A one-dimensional mixture of two Bose gases and one Fermi gas with contact repulsion

Spinless particles fill an infinite line, with ħ = 1, total density 1 and pair potentials λc δ(x − x′). We bound the ground-state energy per particle, E, at λ = 0.05, 0.1, 0.5 and 2.

Species | Density | Mass | c with A | c with B | c with C
A (boson) | 0.1 | 1 | 6 | 4 | 3
B (boson) | 0.2 | 1 | 4 | 4 | 4
C (fermion) | 0.7 | 1 | 3 | 4 | –

Bounds on E and e(γ) are rounded outwards (lower ones down, upper ones up). Gaps come from the printed numbers.

A Lieb–Liniger gas of density n, inverse mass μ and coupling g has the energy density μn³e(γ)/2, with γ = g/(μn). Here e rises from γ at weak coupling to π²/3, and is enclosed from its integral equation, at the unrounded γ. The lowest state of any symmetry is bosonic, so this is a lower bound for any set of species that share μ and g. Split H into such pieces, where the μ's of those that hold a species add to at most its 1/mass, and the g's of those that hold a pair to at most its λc. The pieces' energies add to a lower bound. Like fermions never meet, so their coupling counts as ∞.

λ | Piece | n | μ | g | γ | e(γ) ≥ | Energy
0.05 | ABC | 1 | 0.025 | 0.15 | 6.00 | 1.9185 | 0.023981
0.05 | AB | 0.3 | 0.64 | 0.046 | 0.240 | 0.19351 | 0.001672
0.05 | BC | 0.9 | 0.00048 | 0.00392 | 9.07 | 2.2407 | 0.000392
0.05 | A | 0.1 | 0.335 | 0.104 | 3.10 | 1.3791 | 0.000231
0.05 | B | 0.2 | 0.33452 | 0.00008 | 0.00120 | 0.0011571 | 0.000002
0.05 | C | 0.7 | 0.97452 | ∞ | ∞ | 3.2898 | 0.549825
So E ≥ 0.5761. Unused coupling: AB 0.004, BC 0.04608.
0.1 | ABC | 1 | 0.049 | 0.3 | 6.12 | 1.934 | 0.0474
0.1 | BC | 0.9 | 0.012 | 0.1 | 9.26 | 2.255 | 0.0099
0.1 | A | 0.1 | 0.951 | 0.3 | 3.15 | 1.391 | 0.0007
0.1 | C | 0.7 | 0.939 | ∞ | ∞ | 3.289 | 0.5297
So E ≥ 0.587. Unused coupling: AB 0.1.
0.5 | ABC | 1 | 0.25 | 1.5 | 6.00 | 1.918 | 0.2398
0.5 | BC | 0.9 | 0.061 | 0.5 | 9.11 | 2.243 | 0.0499
0.5 | A | 0.1 | 0.75 | 1.5 | 20.0 | 2.724 | 0.0010
0.5 | C | 0.7 | 0.689 | ∞ | ∞ | 3.289 | 0.3886
So E ≥ 0.679. Unused coupling: AB 0.5.
2 | ABC | 1 | 0.8 | 6 | 7.50 | 2.096 | 0.838
2 | BC | 0.9 | 0.195 | 2 | 11.4 | 2.400 | 0.171
2 | A | 0.1 | 0.2 | 6 | 300 | 3.246 | 0.0003
2 | C | 0.7 | 0.005 | ∞ | ∞ | 3.289 | 0.003
So E ≥ 1.01. Unused coupling: AB 2.

From above, a group of species shares one Lieb–Liniger wavefunction, with μ averaged over its particles and g over its pairs. Groups that overlap are independent, and add the mean field λc n n′ for each two of their species. Separate domains divide the line; n is then the density inside one, and its energy is weighted by its share.

λ | Group | Domain (share) | n | μ | g | γ | e(γ) ≤ | Energy
0.05 | AB | 1 (1) | 0.3 | 1 | 19/90 | 0.704 | 0.4849 | 0.00655
0.05 | C | 1 (1) | 0.7 | 1 | ∞ | ∞ | 3.290 | 0.56424
Mean field adds 0.03850, so E ≤ 0.6093.
0.1 | AB | 1 (1) | 0.3 | 1 | 19/45 | 1.41 | 0.8240 | 0.0111
0.1 | C | 1 (1) | 0.7 | 1 | ∞ | ∞ | 3.290 | 0.5642
Mean field adds 0.0770, so E ≤ 0.653.
0.5 | AB | 1 (1) | 0.3 | 1 | 19/9 | 7.04 | 2.047 | 0.0276
0.5 | C | 1 (1) | 0.7 | 1 | ∞ | ∞ | 3.290 | 0.5642
Mean field adds 0.3850, so E ≤ 0.977.
2 | AB | 1 (0.25) | 1.2 | 1 | 76/9 | 7.04 | 2.047 | 0.442
2 | C | 2 (0.75) | 14/15 | 1 | ∞ | ∞ | 3.290 | 1.003
So E ≤ 1.45.

Method | λ = 0.05 | λ = 0.1 | λ = 0.5 | λ = 2
E ≥, pieces of one species (0.02 s per λ) | 0.5674 | 0.569 | 0.574 | 0.57
E ≥, pieces of up to two species (0.05 s) | 0.5721 | 0.579 | 0.639 | 0.84
E ≥, pieces of up to three species (0.06 s) | 0.5761 | 0.587 | 0.679 | 1.01
E ≤, all independent | 0.6100 | 0.655 | 1.000 | 2.28
E ≤, one group | 1.6450 | 1.645 | 1.645 | 1.65
E ≤, all apart | 0.7832 | 0.871 | 1.175 | 1.46
E ≤, best grouping | 0.6093 | 0.653 | 0.977 | 1.45
best gap/upper bound | 5.4% | 10% | 31% | 30%